Lowest level of a polyomino of 14 squares with repulsive, hard and free walls

· A · · · ·
B C D E F ·
G H I J K L
· M N · · ·

In the union of these 14 unit squares, a particle has the energy ∫|∇ψ|² + ∮αψ², so that ∂ψ/∂n + αψ = 0 on the boundary. Here α = 0 (free, or Neumann) along the left of BG and the top of DEF; α = ∞ (hard, ψ = 0) along the left of M, the right of F and the right of L; and α = 3 on every other wall. Bound the lowest eigenvalue λ, in the continuum. Which shared edges matter most to the lower bound?

Bounds are rounded outwards (lower ones down, upper ones up). Gaps and losses come from the printed bounds.

Along a straight run of squares, the energy per unit probability is at least the lowest level of an interval with the same length and end coefficients.

direction | runs | length | α at the ends | level ≥
along x | A | 1 | 3, 3 | 3.906
along x | BCDEF | 5 | 0, ∞ | 0.098
along x | GHIJKL | 6 | 0, ∞ | 0.068
along x | MN | 2 | 3, ∞ | 1.844
along y | ACHM | 4 | 3, 3 | 0.455
along y | BG | 2 | 3, 3 | 1.421
along y | DIN | 3 | 0, 3 | 0.222
along y | EJ, FK | 2 | 0, 3 | 0.455
along y | L | 1 | 3, 3 | 3.906

No square's two runs are cheaper than I's, so slicing gives λ ≥ 0.29.

From above, try a piecewise bilinear ψ with these corner values:

 ·  1  0  ·  ·  ·  ·
 2  4  8 19 14  0  ·
 6  8 13 16 11  0  0
 3  0  8  5  3  1  0
 ·  0  2  0  ·  ·  ·

Summed over A to N, ∫|∇ψ|² = (220 + 120 + 244 + 364 + 204 + 960 + 208 + 516 + 420 + 624 + 408 + 4 + 240 + 220)/6 = 792 and ∫ψ² = (484 + 960 + 2572 + 7222 + 8202 + 1884 + 748 + 2148 + 4170 + 3066 + 690 + 4 + 336 + 616)/36 = 1839/2. The integral of ψ² is 73 where α = 3. So λ ≤ 674/613 ≤ 1.100.

Hersch's method gives each shared edge its own number p, and adds p∫ψ² over that edge to the energy on one side and −p∫ψ² on the other, which changes nothing in total. Each square then separates into intervals with these Robin coefficients at their ends (α at walls), and λ is at least the lowest square's level. The table gives each interval's two coefficients and its ground state, with rounded constants and coordinates measured within the square, and adds up the exact levels, each rounded down.

square | x ends: ground state | y ends: ground state | level ≥
A | (3, 3): sin(1.98x + 0.58) | (−1.77, 3): sinh(1.74(1−y) + 0.66) | 3.906 − 3.033 = 0.873
B | (0, −0.44): cosh(0.716x) | (−0.03, 3): sin(1.17(1−y) + 0.37) | −0.513 + 1.375 = 0.862
C | (0.44, −0.57): cosh(0.631x + 0.86) | (0.13, 1.77): sin(1.12(1−y) + 0.56) | −0.398 + 1.257 = 0.859
D | (0.57, 0.1): cos(0.768x − 0.64) | (0.29, 0): cos(0.514(1−y)) | 0.589 + 0.264 = 0.853
E | (−0.1, 0.78): cos(0.698x + 0.14) | (0.42, 0): cos(0.606(1−y)) | 0.487 + 0.367 = 0.854
F | (−0.78, ∞): sin(0.795(1−x)) | (0.25, 0): cos(0.480(1−y)) | 0.631 + 0.230 = 0.861
G | (0, −0.51): cosh(0.781x) | (3, 0.03): sin(1.21y + 0.38) | −0.610 + 1.468 = 0.858
H | (0.51, −0.21): cos(0.419x − 0.88) | (1.24, −0.13): cos(0.827y − 0.98) | 0.175 + 0.683 = 0.858
I | (0.21, 0.3): cos(0.698x − 0.29) | (1.07, −0.29): sin(0.609y + 0.52) | 0.487 + 0.370 = 0.857
J | (−0.3, 0.72): sin(0.423(1−x) + 0.53) | (3, −0.42): sin(0.833y + 0.27) | 0.178 + 0.693 = 0.871
K | (−0.72, 1.85): sinh(0.384(1−x) + 0.21) | (3, −0.25): sin(1.00y + 0.32) | −0.148 + 1.007 = 0.859
L | (−1.85, ∞): sinh(1.74(1−x)) | (3, 3): sin(1.98y + 0.58) | −3.026 + 3.906 = 0.880
M | (∞, −0.16): sin(1.46x) | (3, −1.24): sinh(1.13y + 0.40) | 2.136 − 1.271 = 0.865
N | (0.16, 3): sin(1.29(1−x) + 0.41) | (3, −1.07): sinh(0.891y + 0.31) | 1.660 − 0.795 = 0.865

Hence λ ≥ 0.853, set by D. Subdividing tightens this. Each row below uses the optimal p on its grid for the lower bound, and Rayleigh–Ritz with piecewise biquadratic functions for the upper one. Graded parts grow as 1:3:5:… from both ends.

parts per side | numbers p | functions | lower | upper | gap/upper | time
1 | 18 | 68 | 0.858 | 0.944 | 9.1% | 8 ms
2 equal | 92 | 250 | 0.881 | 0.930 | 5.3% | 30 ms
4 graded | 408 | 950 | 0.901 | 0.920 | 2.1% | 50 ms
8 graded | 1712 | 3694 | 0.9100 | 0.9167 | 0.73% | 0.2 s
16 graded | 7008 | 14558 | 0.9132 | 0.9158 | 0.28% | 0.6 s

The undivided squares give 0.8587 with optimal p. Here one edge at a time is held at p = 0, a plain Neumann cut, and the others are re-optimized.

edge | size of its best p | λ ≥ | loss
A–C | 1.77 | 0.7018 | 0.1569
E–F | 0.78 | 0.7280 | 0.1307
C–D | 0.58 | 0.7469 | 0.1118
I–N | 1.08 | 0.7746 | 0.0841
H–M | 1.24 | 0.7803 | 0.0784
E–J | 0.43 | 0.8173 | 0.0414
J–K | 0.72 | 0.8302 | 0.0285
G–H | 0.50 | 0.8346 | 0.0241
D–I | 0.29 | 0.8348 | 0.0239
K–L | 1.86 | 0.8376 | 0.0211
B–C | 0.45 | 0.8407 | 0.0180
I–J | 0.30 | 0.8437 | 0.0150
D–E | 0.10 | 0.8496 | 0.0091
H–I | 0.20 | 0.8515 | 0.0072

No other edge costs more than the last row. The largest p, 1.86 at K–L, isn't the most needed: its two squares hold 2.0% of the best trial state, and those of A–C hold 11%.